Bounds on the magnetization curve of the spin-1/2 Heisenberg antiferromagnet on the kisrhombille lattice, J = (1, 1/2, 2/3)

Spins 1/2 sit on the infinite kisrhombille lattice (the dual of the tiling 4.6.12). Its 2D cell has six sites (A, B1, B2, C1 to C3), and B1(−1,0) is B1 shifted by (−1,0) cells. Each cell's 18 bonds form three symmetry classes:
class 1, J₁ = 1: A–B1, A–B1(−1,0), A–B1(−1,1), A–B2, A–B2(0,1), A–B2(−1,1) (making a connected net)
class 2, J₂ = 1/2: B1–C1, B1–C2, B1–C3(1,0), B2–C1, B2–C2(0,−1), B2–C3 (making a connected net)
class 3, J₃ = 2/3: A–C1, A–C1(−1,1), A–C2, A–C2(−1,0), A–C3, A–C3(0,1) (making a connected net)
H = Σ J Sᵢ·Sⱼ − h Σ Sᶻᵢ counts each bond once, with ħ = 1. Bound the ground-state energy per site e at every h ≥ 0, and the field h* at which all spins become polarized.

Decimal bounds and ranges are rounded outwards (lower ends down, upper ends up), the cone's coefficient of sin²θ up and its highest h down. Gaps come from the rounded bounds.

Let c₁, c₂, c₃ be the mean of ⟨S·S⟩ over each class, and m that of ⟨Sᶻ⟩, which by site letter is m = (1/6)m(A) + (1/3)m(B) + (1/2)m(C). Then e = c₁ + (1/2)c₂ + (2/3)c₃ − hm. A piece with total spin T has Tᶻ ≤ T, so any rising line under its levels, plotted against T, is an operator inequality in Tᶻ. Averaged over the piece's symmetry copies, it holds for these means in any state. S₁, S₂, … are a piece's spins as listed, and a sum of spins shares its letter with its quantum number.

The bond A–B1 has levels −3/4, 1/4 at T = 0, 1, so c₁ ≥ max[−3/4, m(A) + m(B) − 3/4].
The bond B1–C1 likewise gives c₂ ≥ max[−3/4, m(B) + m(C) − 3/4].
The bond A–C1 likewise gives c₃ ≥ max[−3/4, m(A) + m(C) − 3/4].
(a) On the square pyramid {C1, A, A(1,−1), B1, B2}, K = S₂+S₃, L = S₄+S₅ and T = S₁+K+L give S₁·K + S₁·L + K·L = (1/2)T(T+1) − (1/2)L(L+1) − (1/2)K(K+1) − 3/8. Its lowest level for each T is −2, −1/2, 2 at T = 1/2, 3/2, 5/2, and Tᶻ averages to 2m(A) + 2m(B) + m(C). So
  4c₁ + 2c₂ + 2c₃ ≥ max[−2, 3m(A) + 3m(B) + (3/2)m(C) − 11/4, 5m(A) + 5m(B) + (5/2)m(C) − 17/4].
(b) On the bow tie {A, B1, C2, B2, C1}, K = S₂+S₃, L = S₄+S₅, M = K+L and T = S₁+M give 2S₁·M + S₄·S₅ + S₂·S₃ = T(T+1) − M(M+1) + (1/2)L(L+1) + (1/2)K(K+1) − 9/4. Its lowest level for each T is −5/2, −5/2, 5/2 at T = 1/2, 3/2, 5/2, and Tᶻ averages to m(A) + 2m(B) + 2m(C). So
  4c₁ + 2c₂ + 4c₃ ≥ max[−5/2, 5m(A) + 10m(B) + 10m(C) − 10].
(c) On the six-arm star {A, B1, B2, B1(−1,0), B2(0,1), B1(−1,1), B2(−1,1)}, K = S₂+…+S₇ and T = S₁+K give S₁·K = (1/2)T(T+1) − (1/2)K(K+1) − 3/8. Its lowest level for each T is −1, −3/2, −2, 3/2 at T = 1/2, 3/2, 5/2, 7/2, and Tᶻ averages to m(A) + 6m(B). So
  6c₁ ≥ max[−2, (7/2)m(A) + 21m(B) − 43/4].

Minimizing e under these, with c₁ ≤ 1/4, c₂ ≤ 1/4, c₃ ≤ 1/4, |m(A)| ≤ 1/2, |m(B)| ≤ 1/2 and |m(C)| ≤ 1/2, gives a broken line:
h | optimal c₁, c₂, c₃ | optimal m(A), m(B), m(C) | e ≥
0 to 3/4 | −1/3, −1/12, −1/4 | −1/6, 1/6, 1/2 | −13/24 − (5/18)h
3/4 to 41/8 | −1/3, 1/6, −3/8 | −1/3, 5/12, 1/2 | −1/2 − (1/3)h
41/8 to 149/26 | −1/3, 7/36, −1/9 | −1/6, 4/9, 1/2 | −67/216 − (10/27)h
149/26 to 55/8 | −1/4, 5/28, 1/14 | 1/14, 3/7, 1/2 | −19/168 − (17/42)h
above 55/8 | 1/4, 1/4, 1/4 | 1/2, 1/2, 1/2 | 13/24 − (1/2)h
As e is concave in h, and its slope is at least −1/2, only the corners need proof, each by a positive combination of the inequalities:
  h = 0: e = (1/3)(2c₁ + c₂ + c₃) + (1/6)(2c₁ + c₂ + 2c₃) ≥ −1/3 − 5/24 = −13/24
  h = 3/4: e = (3/16)(−m(C)) + (1/8)(c₂ − m(B) − m(C)) + (1/48)(8c₁ + 4c₂ + 4c₃ − 6m(A) − 6m(B) − 3m(C)) + (7/24)(2c₁ + c₂ + 2c₃) + (1/4)c₁ ≥ −3/32 − 3/32 − 11/96 − 35/96 − 1/12 = −3/4
  h = 41/8: e = (11/12)(−m(C)) + (1/8)(c₂ − m(B) − m(C)) + (1/48)(8c₁ + 4c₂ + 4c₃ − 6m(A) − 6m(B) − 3m(C)) + (7/48)(4c₁ + 2c₂ + 4c₃ − 5m(A) − 10m(B) − 10m(C)) + (1/4)c₁ ≥ −11/24 − 3/32 − 11/96 − 35/24 − 1/12 = −53/24
  h = 149/26: e = (475/312)(−m(C)) + (3/52)(c₂ − m(B) − m(C)) + (17/312)(8c₁ + 4c₂ + 4c₃ − 6m(A) − 6m(B) − 3m(C)) + (35/312)(4c₁ + 2c₂ + 4c₃ − 5m(A) − 10m(B) − 10m(C)) + (1/104)(12c₁ − 7m(A) − 42m(B)) ≥ −475/624 − 9/208 − 187/624 − 175/156 − 43/208 = −253/104
  h = 55/8: e = (77/48)(−m(C)) + (17/60)(c₁ − m(A) − m(B)) + (1/6)(c₂ − m(B) − m(C)) + (1/6)(4c₁ + 2c₂ + 4c₃ − 5m(A) − 10m(B) − 10m(C)) + (1/240)(12c₁ − 7m(A) − 42m(B)) ≥ −77/96 − 17/80 − 1/8 − 5/3 − 43/480 = −139/48

Trial states give upper bounds. In the cone state the spins have azimuth 0° at A, 150° at B1, 150° at B2, 225° at C1, 225° at C2, 225° at C3 in every cell, and one polar angle θ. So e ≤ −0.302 sin²θ + (13/24) cos²θ − (1/2)h cos θ, which is least at cos θ ≈ 0.2963 h, up to 1.
State 1 has A down and the rest up: c₁ = −1/4, c₂ = 1/4, c₃ = −1/4 and m = 1/3, so e ≤ −7/24 − (1/3)h.
State 2 has all spins up: c₁ = 1/4, c₂ = 1/4, c₃ = 1/4 and m = 1/2, so e ≤ 13/24 − (1/2)h.

The pieces are added one at a time below. Gaps are relative to 0.302, the size of the trial energy at h = 0. The last column is what the inequalities allow once e is at most the trial energy, before that is rounded.
h | e ≥ from bonds | with (a) | with (b) | with (c) | e ≤ | gap | m over its saturated value
0 | −1.625 | −0.625 | −0.542 | −0.542 | −0.302 (cone) | 79% | ≤ 0.75
1 | −1.625 | −0.959 | −0.875 | −0.834 | −0.625 (state 1) | 69% | 0.16 to 0.77
2 | −1.792 | −1.292 | −1.209 | −1.167 | −0.958 (state 1) | 69% | 0.41 to 0.80
3 | −2.125 | −1.625 | −1.542 | −1.500 | −1.291 (state 1) | 69% | 0.50 to 0.83
4 | −2.459 | −1.959 | −1.875 | −1.834 | −1.625 (state 1) | 69% | 0.54 to 0.89
5 | −2.792 | −2.292 | −2.209 | −2.167 | −1.958 (state 2) | 69% | 0.56 to 1.00
6 | −3.125 | −2.667 | −2.570 | −2.542 | −2.458 (state 2) | 28% | 0.65 to 1.00

Above h = 55/8 the lower bound equals the polarized state's energy, so h* ≤ 55/8. The cone is lower than that state up to h = 3.374. Small tilts εu, with u = 9, −3, −3, −1, −1, −1 on A, B1, B2, C1, C2, C3, do better. As Σ(uᵢ − uⱼ)² is 864, 24 and 600 by class, they change a cell's energy by ε²/2 times hΣSᵢuᵢ² − ΣJSᵢSⱼ(uᵢ − uⱼ)² = 51h − 319, which is negative for h < 319/51. So 6.254 ≤ h* ≤ 6.875.